Sobolev's inequality for an ellipsoidal well

A particle in three dimensions has H = −∇² − λv (ħ²/2m = 1), with v = 1/(s(s + 1)³) and s² = 3x² + y² + yz + 9z². Enclose the coupling λ* above which it binds.

Bounds are rounded outwards (lower ones down, upper ones up). Their gap and ratio come from the rounded numbers as printed.

Sobolev's inequality ∫|∇ψ|² ≥ 3(π/2)^(4/3)‖ψ‖₆² and Hölder's exclude binding while λ(∫v^(3/2))^(2/3) ≤ 3(π/2)^(4/3). The form s² has the matrix [[3, 0, 0], [0, 1, 1/2], [0, 1/2, 9]], with determinant 105/4 and trace 13. As ∫s²v^(3/2) ds = 16/105, ∫v^(3/2) = 4π·(16/105)/√(105/4) = 128√105·π/11025, and λ* ≥ 3(1157625π²/262144)^(1/3) > 10.55.

For a trial function f(s), cut off far out, |∇s|² averages to a third of the trace. Here f = 1/(s + 1) has ∫s²f′² ds = 1/3 and ∫s²vf² ds = 1/12, so λ* ≤ (13/3)·(1/3)/(1/12) = 52/3 < 17.34.

So 10.55 ≤ λ* ≤ 17.34, a gap of 39% of the upper bound. The bounds' ratio is 1.64, of which a factor 1.46 is the arithmetic over the geometric mean of the matrix's eigenvalues.